Raising a lower bound a few Pauli strings at a time: one Cl–Cl σ bond and two lone pairs of Cl₂ at 1.77 Å

Cl₂, with its nuclei 1.77 Å apart along z. We keep 6 electrons in 4 atom-centred combinations of RHF/cc-pVDZ orbitals, and freeze the other 28. They are 1 = px(Cl1), 2 = py(Cl1), 3 = sp(Cl1→Cl2), 4 = sp(Cl2→Cl1).

With 3 up and 3 down electrons there are 16 determinants, which fit in 4 qubits. Qubits 1 and 2 say which orbital has no up electron, as 00, 10, 01 or 11 for orbitals 1 to 4, and qubits 3 and 4 say which has no down electron. In Pauli strings, with rounded coefficients in millihartree and without its constant or any very small terms, H is defined as the average of this sum and its image under the exchange of qubits 1 ↔ 3 and 2 ↔ 4:
−398 X1 + 47 Z1 + 20 Z2 + 398 X1Z2 − 47 Z1Z2 + 14 X1X3 + 36 Z1Z3 + 17 X1Z4 + 47 Z1Z4 + 12 X2X4 + 53 Z2Z4 + 2 X1Z2X3 − 3 X1X2X4 − 17 X1Z2Z4 − 42 Z1Z2Z3 + 20 Z1X2X4 − 47 Z1Z2Z4 + 12 X1X2X3X4 + 20 Y1Y2X3X4 + 14 X1Z2X3Z4 + 12 Y1Y2Y3Y4 + 3 Y1Y2Z3X4 + 12 Z1X2Z3X4 + 36 Z1Z2Z3Z4

E₀ is the lowest eigenvalue of this H. Its energy is linear in the moments, the expectation values of Pauli strings. As H is real, we can take the state to be real, so that strings with an odd number of Y's have moment zero. We also average the state over the exchange, so that a string and its image have the same moment. Minimizing ⟨H⟩ over all values of the moments that meet a chosen set of necessary conditions is a semidefinite program, and gives a lower bound (the moment or sum-of-squares hierarchy, or bootstrap).

The conditions that we impose are:
- Box bounds: every moment is within ±1.
- The square O†O has ⟨O†O⟩ ≥ 0 for every real combination O of the operators in a chosen basis, so that their moment matrix ⟨A†B⟩ is positive semidefinite. The basis can hold 1 and any string on one or two qubits, times i if it has an odd number of Y's. Products follow from X² = Y² = Z² = 1, XY = iZ, YZ = iX and ZX = iY. A moment enters the program when it first appears in H or in a condition, so a larger basis can bring new unknowns. So we test a candidate on the known part of its matrix, leaving out the operators whose products with it are new moments.

This H is small enough to diagonalize, so we do that first. To make a trial state, we take the main kets of the exact lowest state, and optimize and round their amplitudes. This trial state, which we don't normalize, gives an upper bound. Its kets give the qubits in order, with Z = 1 on 0 and Z = −1 on 1.
ψ = 50|1101⟩ + 50|0111⟩ + 44|0101⟩ + 44|1111⟩ − 2|0000⟩ − 2|1010⟩
Its energy is U ≈ −779.569. By the gap we mean U minus the lower bound, and by a gain or loss a rise or fall of the lower bound. We also use E₀ to judge our progress and decide when to stop.

We start with these operators in the basis:
Basis: 1, X1, Z1, X2, Z2, X3, Z3, X4, Z4
The bound is then −1081.

At each step we look for single operators or small groups that would rule out the current minimizer, and shortlist them, mainly by cheap estimates that use ψ. We try each candidate by solving again, and keep the one that raises the bound most per operator. Those that we show or work through are picked afterwards: the winner, and a sample that favours large gains and violations. Choices are made before rounding, and ties or very near ties are broken arbitrarily. Gains, losses and computed bounds follow from the rounded gaps, so a very small gain or loss shows as zero. Moments, matrix entries, weights and other diagnostics are each rounded from unrounded values, so they can disagree in the last digits, or show as zero when small. Numbers are computed in floating point unless they are called proved. Proved bounds are rounded outwards, and the windows between them come from the printed numbers. By the minimizer we mean the optimal moments, taken near their analytic centre if they aren't unique.

The dual solution is a certificate: it writes ⟨H⟩ as the bound plus nonnegative terms, such as weighted squares. A term's slack is its value in ψ, so the slacks add up to the gap and show where the bound, or ψ, falls short. In a tight certificate, an operator's square can therefore have a large weight only if the operator nearly annihilates ψ. A certificate's split into squares isn't unique, so squares that we quote in different places can come from different splits.

Step 1. The gap is 301. We try 50 candidates, and show 7.
Terms with most slack, taking at most one from each block: 47(1 − ⟨Z1Z2Z4⟩) has 47; the square of Z1 + Z3 − 0.35 X1 + 0.6 + … with weight 22 has 43.
(a) The minimizer has ⟨Z1Z2Z3⟩ = 1 (0.13 in ψ), ⟨X1Z2⟩ = −0.92, ⟨X1Z4⟩ = −0.74 and ⟨Z2Z4⟩ = 0.42. For O = Z1Z3 − 0.9 Z2 − 0.8 X1 − 0.8 Z4,
⟨O†O⟩ = 3.09 − 3.4⟨Z1Z2Z3⟩ + 1.44⟨X1Z2⟩ + 1.44⟨Z2Z4⟩ + 1.28⟨X1Z4⟩ = 3.09 − 3.40 − 1.32 + 0.60 − 0.95 = −1.98, against 1.4 in ψ.
Adding Z1Z3 would bring in the new moment ⟨Z1X2Z3⟩, and constrain ⟨Z1Z2Z3⟩, whose box-bound term has slack 37. It gains 79.
(b) The minimizer has ⟨X1X2X4⟩ = 1 (−0.05 in ψ; coefficient −3 in ⟨H⟩, counting every term with this moment), ⟨X2X4⟩ = −1 (−0.04 in ψ; coefficient 12 in ⟨H⟩) and ⟨X1⟩ = 0.98. For O = X1 − X2X4 − 1,
⟨O†O⟩ = 3 − 2⟨X1X2X4⟩ − 2⟨X1⟩ + 2⟨X2X4⟩ = 3.00 − 2.00 − 1.96 − 2.00 = −2.96, against 1.0 in ψ.
Adding X2X4 would constrain ⟨Z1X2X4⟩, ⟨X2X4⟩ and ⟨X1X2X4⟩, whose box-bound terms have slack 20 + 6 + 3 = 29. It gains 33.
Gains from other candidates: Z1X2 → 6; Z1Z2 → 74; X2X3 → 6; Z2Z4 → 59; Z3Z4 → 74.
We keep Z1Z3.

Step 2. The gap is 222.2. We try 51 candidates, and show 11.
Terms with most slack: 47(1 − ⟨Z1Z2Z4⟩) has 47; 36(1 + ⟨Z1Z2Z3Z4⟩) has 31.
(a) The minimizer has ⟨X2X4⟩ = −1 (−0.04 in ψ; coefficient 12 in ⟨H⟩) and ⟨Z2⟩ = −0.83. For O = X4 + 0.8 X2 + 0.6 Z2X4,
⟨O†O⟩ = 2 + 1.6⟨X2X4⟩ + 1.2⟨Z2⟩ = 2.00 − 1.60 − 1.00 = −0.60, against 0.74 in ψ.
Adding Z2X4 would bring in 5 new moments. It gains 5.0.
(b) The minimizer has ⟨Z1Z2Z4⟩ = 1 (0.00 in ψ) and ⟨Z1Z2⟩ = 0.27. For O = Z1Z4 − 0.8 Z2 + 0.7 Z1,
⟨O†O⟩ = 2.13 − 1.6⟨Z1Z2Z4⟩ + 1.4⟨Z2⟩ − 1.12⟨Z1Z2⟩ = 2.13 − 1.60 − 1.16 − 0.30 = −0.93, against 0.73 in ψ.
Adding Z1Z4 would bring in the new moments ⟨X1Z2Z3⟩ and ⟨Z1X2Z4⟩, and constrain ⟨Z1Z2Z4⟩, whose box-bound term has slack 47. It gains 68.8.
Gains from other candidates: Z1Z2 → 43.9; Z1Z2 and Z3Z4 → 78.9; X1Z3 → 10.2; X2X3 → 5.8; Z2X3 → 13.3; Z2Z3 → 68.8; X2X4 → 27.9; Z2Z4 → 68.0; Z3X4 → 7.2.
We keep Z1Z4. The new certificate has Z1Z4 in the square of X1 + 0.56 Z2 − 0.25 Z1Z4 − 0.54 + …, with weight 166.

Step 3. The gap is 153.4. We try 51 candidates, and show 11.
(a) The minimizer has ⟨X1X2X4⟩ = 1 (−0.05 in ψ; coefficient −3 in ⟨H⟩), ⟨X2X4⟩ = −1 (−0.04 in ψ; coefficient 12 in ⟨H⟩), ⟨X1X2X3X4⟩ = −1 (−0.04 in ψ; coefficient 12 in ⟨H⟩), ⟨X1⟩ = 0.99 and ⟨X1X3⟩ = 1.00. For O = X4 − X1X4 − 0.6 X1X2 − 0.6 X2X3,
⟨O†O⟩ = 2.72 − 2⟨X1⟩ − 2.4⟨X1X2X4⟩ + 1.2⟨X2X4⟩ + 1.2⟨X1X2X3X4⟩ + 0.72⟨X1X3⟩ = 2.72 − 1.98 − 2.40 − 1.20 − 1.20 + 0.72 = −3.34, against 1.5 in ψ.
Adding X1X2, X1X4 and X2X3 would bring in 7 new moments, and constrain ⟨X1X2X3X4⟩, ⟨X2X4⟩ and ⟨X1X2X4⟩, whose box-bound terms have slack 12 + 6 + 3 = 21. They gain 6.0, and separately they gain 5.9, 5.9 and 5.9.
(b) For O = X1 − X2X4 − 1,
⟨O†O⟩ = 3 − 2⟨X1X2X4⟩ − 2⟨X1⟩ + 2⟨X2X4⟩ = 3.00 − 2.00 − 1.98 − 2.00 = −2.98, against 1.0 in ψ.
Adding X2X4 would constrain ⟨Z1X2X4⟩, ⟨Z1X2Z3X4⟩, ⟨X2X4⟩ and ⟨X1X2X4⟩, whose box-bound terms have slack 20 + 12 + 6 + 3 = 41. It gains 31.9.
Gains from other candidates: iY2 → 9.3; X1X2 and X3X4 → 6.0; Z1Z2 → 0.2; X1X3 and Z2Z4 → 54.3; X1X4 → 5.9; iX1Y4 → 7.3; iX2Y4 → 26.4; Z2Z4 → 27.6; X3X4 → 5.9.
We keep X2X4. The new certificate has X2X4 in the square of X1 − 0.9 X3 − 0.74 Z4 − 0.67 Z1 − 0.58 X2X4 + …, with weight 26, and its cross terms with X2X4 supply all of the coefficient 20 of ⟨Z1X2X4⟩ in ⟨H⟩.

Step 4. The gap is 121.5. We try 30 candidates, and show 10.
(a) The minimizer has ⟨Z1Z2Z3Z4⟩ = −1 (−0.13 in ψ), ⟨Z2⟩ = −0.95 and ⟨Z1Z2Z3⟩ = 0.14. For O = Z1Z4 + 0.7 Z1 + 0.7 Z2Z3,
⟨O†O⟩ = 1.98 + 1.4⟨Z2⟩ + 1.4⟨Z1Z2Z3Z4⟩ + 0.98⟨Z1Z2Z3⟩ = 1.98 − 1.33 − 1.40 + 0.14 = −0.61, against 0.53 in ψ.
Adding Z2Z3 would constrain ⟨Z1Z2Z3Z4⟩, whose box-bound term has slack 31. It gains 22.3.
(b) The minimizer has ⟨X1Z2X3Z4⟩ = −1 (1.00 in ψ; coefficient 14 in ⟨H⟩), ⟨X1⟩ = 0.99 and ⟨X1Z2Z4⟩ = 1. For O = X1 − X1X3 − Z2Z4,
⟨O†O⟩ = 3 − 2⟨X1⟩ − 2⟨X1Z2Z4⟩ + 2⟨X1Z2X3Z4⟩ = 3.00 − 1.98 − 2.00 − 2.00 = −2.98, against 1.0 in ψ.
Adding X1X3 and Z2Z4 would bring in the new moments ⟨Y1Y3⟩, ⟨Y2Y4⟩ and ⟨X1X2X3⟩, and constrain ⟨Z1Z2Z3Z4⟩, ⟨X1Z2X3Z4⟩, ⟨X1X2X3X4⟩ and ⟨X1Z2Z4⟩, whose box-bound terms have slack 31 + 28 + 12 + 0 = 71. They gain 63.1, and separately they gain 10.3 and 28.3.
Gains from other candidates: X1Z2 → 5.9; X1Z2 and X3Z4 → 34.1; Z1Z2 → 3.3; iY1X3 → 3.1; iZ1Y3 → 7.9; iY1Z4 → 2.8; iX2Y4 → 10.5; Z2Z4 → 28.3.
We keep X1X3 and Z2Z4. To see why X1X3 and X1 go together, note that X1X3|1111⟩ = X1|1101⟩. These kets have amplitudes 44 and 50 in ψ, so they cancel in X1X3 − 0.88 X1. Its square averages to 0.030 in ψ, against 1.0 for X1X3 alone. The new certificate has X1X3 in the square of X1X3 − 0.79 X1 − 0.48 X3 + 0.23 Z1 + …, with weight 66, and its cross terms with X1X3 supply −168 of the coefficient −398 of ⟨X1⟩ in ⟨H⟩.

In tables, O combines the new operators, and perhaps some already in the basis, so that its square has a negative average at the minimizer.

Step 5. The gap is 58.4. We try 28 candidates, and show 10.
Terms with most slack: 20(1 + ⟨Y1Y2X3X4⟩) has 20; the square of Z1Z3 + 0.86 Z2Z4 + 0.65 X2X4 + 0.65 + … with weight 14 has 17.
The off-diagonal moments that lower the minimizer's energy most, relative to ψ, are ⟨Y1Y2X3X4⟩ = −1 (0.00 in ψ; coefficient 20 in ⟨H⟩), ⟨Y1Y2Y3Y4⟩ = −1 (−0.04 in ψ; coefficient 12 in ⟨H⟩) and ⟨Z1X2Z3X4⟩ = −0.94 (−0.04 in ψ; coefficient 12 in ⟨H⟩).
add | O | ⟨O†O⟩ | in ψ | gain
Z1Z2 | Z1Z3 + 0.9 X2X4 + 0.7 Z1 + 0.7 Z1Z2 + 0.3 Z2Z4 | −0.11 | 1.7 | 1.2
iX1Y3 | Z3 − iX1Y3 + 0.7 X2X4 + 0.6 Z1Z3 + 0.3 Z1 | −0.11 | 0.91 | 1.7
iX1Y3, iZ1Y3, iX2Y4 | iX2Y4 + 0.6 iX1Y3 + 0.6 iZ1Y3 − 0.5 X2X4 | −1.4 | 1.0 | 46.6
iX1Y3, iX2Y4 | iX1Y3 + iX2Y4 − 0.7 Z3 − 0.6 X2X4 | −1.7 | 0.25 | 36.7
iZ1Y3 | Z1Z3 − 0.7 iZ1Y3 + 0.7 X2X4 | −0.71 | 0.54 | 20.5
iY1Z3 | Z1Z3 − 0.7 iY1Z3 + 0.7 X2X4 | −0.71 | 0.54 | 20.5
iZ1Y3, iX2Y4 | iZ1Y3 − Z1Z3 + iX2Y4 − 0.9 X2X4 | −3.5 | 0.05 | 25.4
X1Z4 | Z2Z4 + 0.9 Z1Z3 + 0.8 X1Z4 + 0.5 X2X4 | −0.33 | 0.81 | 15.8
iX2Y4 | X2X4 + 0.7 Z1Z3 − 0.7 iX2Y4 | −0.64 | 0.53 | 14.4
X3Z4 | Z4 − 0.9 Z1Z3 − 0.9 X3Z4 − 0.7 X2X4 | −0.30 | 1.0 | 13.0
We keep iZ1Y3. Note that iZ1Y3|1111⟩ = Z1Z3|1101⟩. These kets have amplitudes 44 and 50 in ψ, so they cancel in iZ1Y3 − 0.88 Z1Z3. Its square averages to 0.030 in ψ, against 1.0 for iZ1Y3 alone. The new certificate has iZ1Y3 in the square of Z1Z3 − 0.81 iZ1Y3 − 0.67 X1 + 0.65 + …, with weight 53, and its cross terms with iZ1Y3 supply −86 of the coefficient −398 of ⟨X1⟩ in ⟨H⟩.

Step 6. The gap is 37.9. We try 26 candidates, and show 6.
Terms with most slack: 20(1 + ⟨Y1Y2X3X4⟩) has 20; 12(1 + ⟨Y1Y2Y3Y4⟩) has 12.
(a) The minimizer has ⟨Y1Y2X3X4⟩ = −1 (0.00 in ψ; coefficient 20 in ⟨H⟩) and ⟨X1X3⟩ = 1.00. For O = iY1X3 − 0.7 Z1 + 0.7 iY2X4,
⟨O†O⟩ = 1.98 − 1.4⟨X1X3⟩ + 1.4⟨Y1Y2X3X4⟩ = 1.98 − 1.40 − 1.40 = −0.82, against 0.58 in ψ.
Adding iY1X3 and iY2X4 would bring in the new moments ⟨Z1Y2Y4⟩ and ⟨Y1X2Z3Y4⟩, and constrain ⟨Y1Y2X3X4⟩, whose box-bound term has slack 20.0. They gain 23.0, and separately they gain 1.3 and 1.7.
(b) The minimizer has ⟨Y1Y2Z3X4⟩ = −1 (0.05 in ψ; coefficient 3 in ⟨H⟩) and ⟨X1⟩ = 0.98. For O = iZ1Y3 − 0.7 Z1Z3 + 0.7 iX2Y4,
⟨O†O⟩ = 1.98 − 1.4⟨X1⟩ + 1.4⟨Y1Y2Z3X4⟩ = 1.98 − 1.37 − 1.40 = −0.79, against 0.66 in ψ.
Adding iX2Y4 would constrain ⟨Y1Y2Z3X4⟩, whose box-bound term has slack 3.1. It gains 4.9.
Gains from other candidates: iY3 → 1.8; iX1Y3 and iX2Y4 → 26.1; iY2X4 → 1.7; Y2Y4 → 0.1.
We keep iX1Y3 and iX2Y4. Note that iX1Y3|0111⟩ = Z3|1101⟩. These kets have amplitudes 50 and 50 in ψ, so they cancel in iX1Y3 − Z3. Its square averages to 0 in ψ, against 1.0 for iX1Y3 alone. The new certificate has iX1Y3 in the square of Z2 + 0.84 X1 − 0.56 iX1Y3 + 0.56 Z3 − 0.48 iX2Y4 + …, with weight 37, and its cross terms with iX1Y3 supply all of the coefficient 20 of ⟨Y1Y2X3X4⟩ in ⟨H⟩.

Step 7. The gap is 11.79. We try 24 candidates, and show 5.
Terms with most slack: 12(1 + ⟨Y1Y2Y3Y4⟩) has 11.5.
(a) The minimizer has ⟨Y1Y2Y3Y4⟩ = −1 (−0.04 in ψ; coefficient 12 in ⟨H⟩) and ⟨Z2⟩ = −1.00. For O = Y2Y4 + 0.7 Y1Y3 + 0.7 iY2X4,
⟨O†O⟩ = 1.98 + 1.4⟨Y1Y2Y3Y4⟩ + 1.4⟨Z2⟩ = 1.98 − 1.40 − 1.40 = −0.82, against 0.53 in ψ.
Adding Y1Y3, iY2X4 and Y2Y4 would bring in 9 new moments, and constrain ⟨Y1Y2Y3Y4⟩, whose box-bound term has slack 11.5. They gain 11.67, and separately they gain 0.04, 0.00 and 0.01.
(b) For O = Y2Y4 + 0.7 Y1Y3 + 0.7 iX2Y4,
⟨O†O⟩ = 1.98 + 1.4⟨Y1Y2Y3Y4⟩ + 1.4⟨Z2⟩ = 1.98 − 1.40 − 1.40 = −0.82, against 0.53 in ψ.
Adding Y1Y3 and Y2Y4 would bring in 7 new moments, and constrain ⟨Y1Y2Y3Y4⟩, whose box-bound term has slack 11.5. They gain 11.60, and separately they gain 0.04 and 0.01.
Gains from other candidates: iY1X2, Y1Y2 and Y3Y4 → 10.72; Y1Y3, iY1Z3 and Y2Y4 → 11.69; iY1X4, Y1Y4 and Y2Y3 → 10.72.
We keep Y1Y3 and Y2Y4. Note that Y1Y3|0101⟩ = −iZ1Y3|1101⟩. These kets have amplitudes 44 and 50 in ψ, so they cancel in Y1Y3 + 0.88 iZ1Y3. Its square averages to 0.030 in ψ, against 1.0 for Y1Y3 alone. The new certificate has Y1Y3 in the square of iZ1Y3 + 0.54 Y1Y3 − 0.47 Z1Z3 − 0.25 X3 + …, with weight 112, and its cross terms with Y1Y3 supply −120 of the coefficient −398 of ⟨X1⟩ in ⟨H⟩.

If a square averages to −v at the minimizer, forcing it up to zero should raise the bound by about kv²/2, where k is its stiffness. A new operator often gains more than that, since it allows other squares too. One extra solve gives the stiffness of every square: 1/k = gᵀ(∇²Φ)⁻¹g, where g is the gradient of that average with respect to the independent moments, and Φ = −μ Σ log det is the interior-point solver's barrier, summed over the blocks and scalar inequalities, at the central path's point with μ = gap/200. These estimates can be a poor guide, so we leave them out at steps where box bounds account for much of the gap, and out of a step's table, or its set of worked examples, if that has an estimate far above the gap.

Step 8. The gap is 0.193. We try 23 candidates, and show 11.
Terms with most slack: the square of X1 − 0.9 Z1Z3 + 0.83 iZ1Y3 + 0.51 Z2 + … with weight 58 has 0.124.
The minimizer has ⟨X1Z2X3Z4⟩ = 0.9926 (1.000 in ψ; coefficient 14 in ⟨H⟩), ⟨Y1Z2Y3⟩ = −0.1351 (−0.128 in ψ; coefficient 0 in ⟨H⟩) and ⟨X1Z2⟩ = −0.98938. For O = X1Z4 + 0.5 X1X3 + 0.5 Z2Z4 + 0.14 iZ1Y3,
⟨O†O⟩ = 1.5196 + 2⟨X1Z2⟩ + 0.28⟨Y1Z2Y3⟩ + 0.5⟨X1Z2X3Z4⟩ = 1.51960 − 1.97876 − 0.03783 + 0.49630 = −0.00069, against 0.0018 in ψ.
Adding X1Z4 would bring in the new moments ⟨X1X2Z4⟩ and ⟨Z1Z2X3⟩, and give the enlarged matrix the lowest eigenvalue −0.0034, whose eigenvector's square has stiffness 15000, which suggests a gain of 0.087. It gains 0.158.
Gains from other candidates: X1Z2 → 0.142; X1Z2, X1Z3 and X3Z4 → 0.167; iY1Z2 → 0.019; iY1Z3 → 0.093; Z1X3 → 0.010; X1Z4 and Z2X3 → 0.166; Z2X3 → 0.153; Z2Z3 → 0.015; iY2X4 → 0.073; Z3Z4 → 0.025.
We keep X1Z4. Note that X1Z4|0101⟩ = −Z2Z4|1101⟩. These kets have amplitudes 44 and 50 in ψ, so they cancel in X1Z4 + 0.88 Z2Z4. Its square averages to 0.030 in ψ, against 1.0 for X1Z4 alone. The new certificate has X1Z4 in the square of X1Z4 + 0.59 Z2Z4 − 0.35 iZ1Y3 + 0.28 X1X3 + …, with weight 140, and its cross terms with X1Z4 supply 244 of the coefficient 398 of ⟨X1Z2⟩ in ⟨H⟩.

With 11 operators added, the bound is −779.604 and the gap is 0.035. We stop here, because little is left to gain in this way.

Putting every allowed operator into the basis would leave a gap of 0.026.

To see which of the first 7 choices still matter, we take each out of the final basis in turn:
operators | gain when added | loss if removed now
Z1Z3 | 79 | 43.7
Z1Z4 | 68.8 | 0.065
X2X4 | 31.9 | 23.33
X1X3, Z2Z4 | 63.1 | 71.7
iZ1Y3 | 20.5 | 3.59
iX1Y3, iX2Y4 | 26.1 | 25.19
Y1Y3, Y2Y4 | 11.60 | 11.70

A cheaper search takes the candidate with the highest score per operator at each step, without trying the others. Let −v be the lowest eigenvalue that the candidate's block would have at the minimizer, and s the average in ψ of that eigenvector's square. From the same start, each score picks up to 11 operators, and stops sooner if it finds no candidate that fits. These are its picks, and the gap after each:
By the violation v: X2X4 → 267.7; Z2Z4 → 208.8; X1X3 → 169.4; Z1Z3 → 91.0; Z1Z4 → 58.4; iZ1Y3 and iX2Y4 → 33.0; iX1Y3 → 11.79; Y1Y3 and Y2Y4 → 0.193; Z2X3 → 0.040.
By the relative violation v/(v + s): iX1Y3 → 274.8; Z2X3 → 274.4; X1Z4 → 246.4; iY3Z4 → 166.1; Y1Y3 → 165.1; iY1X3 → 164.5; Z1X3 → 126.0; Z3Z4 → 125.1; Z1Z2 → 93.2; iX2Y4 → 40.1; iY2X4 → 39.0.
By their product v²/(v + s): X2X4 → 267.7; Z2Z4 → 208.8; X1X3 → 169.4; Z1Z3 → 91.0; Z1Z4 → 58.4; iZ1Y3 and iX2Y4 → 33.0; iX1Y3 → 11.79; Y1Y3 and Y2Y4 → 0.193; Z2X3 → 0.040.
The search above left 0.035 after 11 operators.

The sum-of-squares certificate for the conditions that we chose, rounded to rational numbers and verified in exact arithmetic, proves E₀ ≥ −779.605. These are some of its main squares:
weight | operator | slack
151 | iZ1Y3 + 0.57 Y1Y3 − 0.5 Z1Z3 − 0.32 X1Z4 + … | 0.012
124 | X1Z4 + 0.64 Z2Z4 + 0.23 X1X3 − 0.17 Z4 + … | 0.014
67 | X1 + 0.87 Z2 + 0.4 Z3 − 0.4 iX1Y3 + … | 0.006
42 | iX2Y4 + 0.54 Y2Y4 − 0.46 X2X4 + 0.2 X1X3 + … | 0.001
17 | X3 + 0.92 Z4 − 0.68 X1X3 + 0.64 Z2Z4 + … | 0.001
0.78 | Y1Y3 + Z1Z3 − 0.88 X1X3 + 0.69 X2X4 + … | 0.0001

With the trial state, we have proved −779.605 ≤ E₀ ≤ −779.569, a window of 0.036. Our earlier diagonalization gave E₀ ≈ −779.595, so the lower bound is off by 0.010 and the upper by 0.026.